Casimir bounds for Cr₆Mn₂ as an 8-site fragment of the face-centred cubic lattice

Sites 1, 2, 5, 6, 7, 8 are Cr³⁺ (s = 3/2); sites 3, 4 are Mn²⁺ (s = 5/2). H = Σ J Sᵢ·Sⱼ over 15 bonds (model values, cm⁻¹):
J = 12 on 1–6, 2–6, 2–8, 6–8
J = 8 on 1–4, 2–4, 3–5, 3–7, 4–6, 4–8
J = 6 on 2–5, 2–7, 5–7, 5–8, 7–8
Bound E₀, the lowest of its 147,456 energies, by splitting H into solvable pieces.

Bounds are rounded outwards (lower ones down, upper ones up). Gaps, the slack and its shares come from the printed numbers.

If H is a sum of pieces, E₀ is at least the sum of their lowest eigenvalues. S(A) sums the spins on the sites A, so S(A)² = Σ s(s+1) + 2Σ Sᵢ·Sⱼ. Two such spins of sizes a and b, coupled to c (written a ⊗ b → c), have S(A)·S(B) = [c(c+1) − a(a+1) − b(b+1)]/2. Images are under the 4 symmetries generated by (5 7) and (2 8).

Minimizing each bond, E₀ ≥ −6×8×(3/2)×(5/2 + 1) − 4×12×(3/2)×(3/2 + 1) − 5×6×(3/2)×(3/2 + 1) = −544.5. That would need S₂·S(4…8) = −5.25 − 4×3.75 = −20.25, below its minimum −14.25.

A star is a site with some of its neighbours. A linear program shares the couplings among stars:
  6 S₂·S(4…8) ≥ −6×(3/2)×(17/2 + 1) = −85.5; likewise S₈·S(2,4,5,6,7)
  2 S₄·S(1,2,6,8) ≥ −2×(5/2)×(6 + 1) = −35
  6 S₆·S(1,2,4,8) ≥ −6×(3/2)×(7 + 1) = −72
  6 S₁·S(4,6) ≥ −6×(3/2)×(4 + 1) = −45
  5 S₃·S(5,7) ≥ −5×(5/2)×(3 + 1) = −50
  3 S₅·S(3,7) ≥ −3×(3/2)×(4 + 1) = −22.5; likewise S₇·S(3,5)
Pairs in several pieces get their full J: 6 + 2 = 8 on 1–4, 2–4, 4–6; 2×6 = 12 on 1–6, 2–6, 2–8; 5 + 3 = 8 on 3–5; 2×3 = 6 on 5–7 (and pairs equivalent by symmetry). So E₀ ≥ −2×85.5 − 35 − 72 − 45 − 50 − 2×22.5 = −418. No weights do better: ⟨Sᵢ·Sⱼ⟩ = −3.75 on 1–4, 1–6, 4–6; −5 on 2–4, 3–5, 3–7, 4–8; −2.25 on 2–5, 2–6, 2–7, 5–8, 6–8, 7–8; −2.5 on 2–8, 5–7 obeys all such inequalities at this energy. But it makes S(2,4,6,8)² = 20 + 2×(−2×5 − 2×2.25 − 2.5 − 3.75) = −21.5, below its minimum 0.

Adding triangles and tetrahedra:
  4 S(2,4,6,8)² ≥ 0
  2 S(2,5,7,8)² ≥ 0
  2 S₅·S(2,3,8) ≥ −2×(3/2)×(11/2 + 1) = −19.5; likewise S₇·S(2,3,8)
  4 S₆·S(1,2,8) ≥ −4×(3/2)×(9/2 + 1) = −33
  8 S₁·S(4,6) ≥ −8×(3/2)×(4 + 1) = −60
  4 S₃·S(5,7) ≥ −4×(5/2)×(3 + 1) = −40
  S(3,5,7)² ≥ (1/2)×(3/2) = 0.75
Pairs in several pieces get their full J: 8 + 4 = 12 on 1–6, 2–6, 2–8; 4 + 2 = 6 on 2–5, 5–7; 4 + 2×2 = 8 on 3–5 (and pairs equivalent by symmetry). Subtract the squares' s(s+1) terms, 22×3.75 + 5×8.75 = 126.25. So E₀ ≥ −2×19.5 − 33 − 60 − 40 + 0.75 − 126.25 = −297.5. Bicliques such as S(2,8)·S(4,5,6,7) gain nothing.

S(A)², S(B)² and S(A)·S(B) commute, so mixed pieces are solvable too, bonded or not:
  4 S(2,8)·S(4,5,6,7) + 5 S(2,8)² is least at 3 ⊗ 7 → 4: 4×(−24) + 5×12 = −36
  2 S(5,7)·S(2,3,8) ≥ −2×3×(11/2 + 1) = −39
  8 S₆·S(1,2,4,8) + 2 S(1,2,4,8)² is least at 3/2 ⊗ 3 → 3/2: 8×(−6) + 2×12 = −24
  4 S₁·S(4,6) ≥ −4×(3/2)×(4 + 1) = −30
  −S(1,2,8)² ≥ −(9/2)×(11/2) = −24.75
  3 S(3,5,7)² ≥ 3×(1/2)×(3/2) = 2.25
  −2 S₁·S₂ ≥ −2×(3/2)×(3/2) = −4.5; likewise S₁·S₈
Pairs in several pieces get their full J: 4 − 2×2 = 0 on 1–2; 2×4 = 8 on 1–4, 2–4; 8 + 4 = 12 on 1–6, 2–6; 4 + 2 = 6 on 2–5; 10 + 4 − 2 = 12 on 2–8; 6 + 2 = 8 on 3–5 (and pairs equivalent by symmetry). Subtract the squares' s(s+1) terms, 19×3.75 + 5×8.75 = 115. So E₀ ≥ −36 − 39 − 24 − 30 − 24.75 + 2.25 − 2×4.5 − 115 = −275.5.

Any state's mean energy bounds E₀ from above. A collinear state with 4, 5, 6, 7 down frustrates 2–8, 4–6, 5–7 and gives −5×30 − 3×27 − 4×13.5 + 13.5 + 27 + 30 = −214.5. In a coupled state Sᵢ acts as gᵢS(A) (projection theorem), with g = 1 at first. Joining A to B adds the energy K times the product S(A)·S(B), where K = Σ J gᵢgⱼ over the bonds between them:
  Align S(1,2,8) to 9/2: g = 1/3, inner bonds 12×2.25 = 27.
  Align S(4,5,7) to 11/2: g = 3/11 for s = 3/2 and 5/11 for s = 5/2, inner bonds 6×2.25 = 13.5.
  S₃ with S(4,5,7), 5/2 ⊗ 11/2 → 3: product (12 − 8.75 − 35.75)/2 = −16.25, K = 2×8×(3/11) = 48/11, energy −780/11; g scales by (8.75 − 16.25)/12 = −5/8 and 13/8.
  S(1,2,8) with S₆, 9/2 ⊗ 3/2 → 3: product (12 − 24.75 − 3.75)/2 = −8.25, K = 3×12×(1/3) = 12, energy −99; g scales by (24.75 − 8.25)/12 = 11/8 and −3/8.
  S(1,2,6,8) with S(3,4,5,7), 3 ⊗ 3 → 0: product (0 − 12 − 12)/2 = −12, K = 3×8×(11/24)×(65/88) + 4×6×(39/88)×(11/24) + 8×(−3/8)×(65/88) = 949/88, energy −2847/22.
So E₀ ≤ 27 + 13.5 − 780/11 − 99 − 2847/22 = −2847/11, with S = 0.

method | certified E₀ | relative gap to −265.69
15 bonds | ≥ −544.50 | 105%
+ 98 stars | ≥ −418.00 | 57%
+ 12 triangles and tetrahedra | ≥ −297.50 | 12%
+ 21 bicliques | ≥ −297.50 | 12%
8 pieces as above | ≥ −275.50 | 3.7%
SDP, ⟨O†O⟩ ≥ 0 for O linear in the spins (17 moments, <0.1 s) | ≥ −340.81 | 28%
SDP, O quadratic (201 moments, 0.1 s) | ≥ −266.00 | 0.12%
collinear | ≤ −214.50 | 19%
coupled | ≤ −258.81 | 2.6%
matrix-product state (22 multiplets kept, S = 0, 0.8 s) | ≤ −265.69 | 0

Uncertified ⟨Sᵢ·Sⱼ⟩, averaged over images, in the matrix-product state (coupled state in brackets): −4.59 (−4.06) on 1–4, −2.81 (−2.75) on 1–6, −4.36 (−4.06) on 2–4, −2.32 (−2.44) on 2–5, −2.66 (−2.75) on 2–6, 2.25 (2.25) on 2–8, −4.77 (−4.43) on 3–5, 3.73 (3.32) on 4–6, 2.25 (2.25) on 5–7. The last split's slack, −265.69 + 275.5 = 9.81, divides among its pieces by how far their means in that state (from unrounded correlations) exceed their minima:
piece | mean | minimum | share with images
3 S(3,5,7)² | 5.03 | 2.25 | 28%
4 S(2,8)·S(4,5,6,7) + 5 S(2,8)² | −33.34 | −36 | 27%
8 S₆·S(1,2,4,8) + 2 S(1,2,4,8)² | −21.75 | −24 | 23%
2 S(5,7)·S(2,3,8) | −37.65 | −39 | 14%
4 S₁·S(4,6) | −29.56 | −30 | 4%
−S(1,2,8)² | −24.58 | −24.75 | 2%
−2 S₁·S₂ | −4.417 | −4.5 | 2%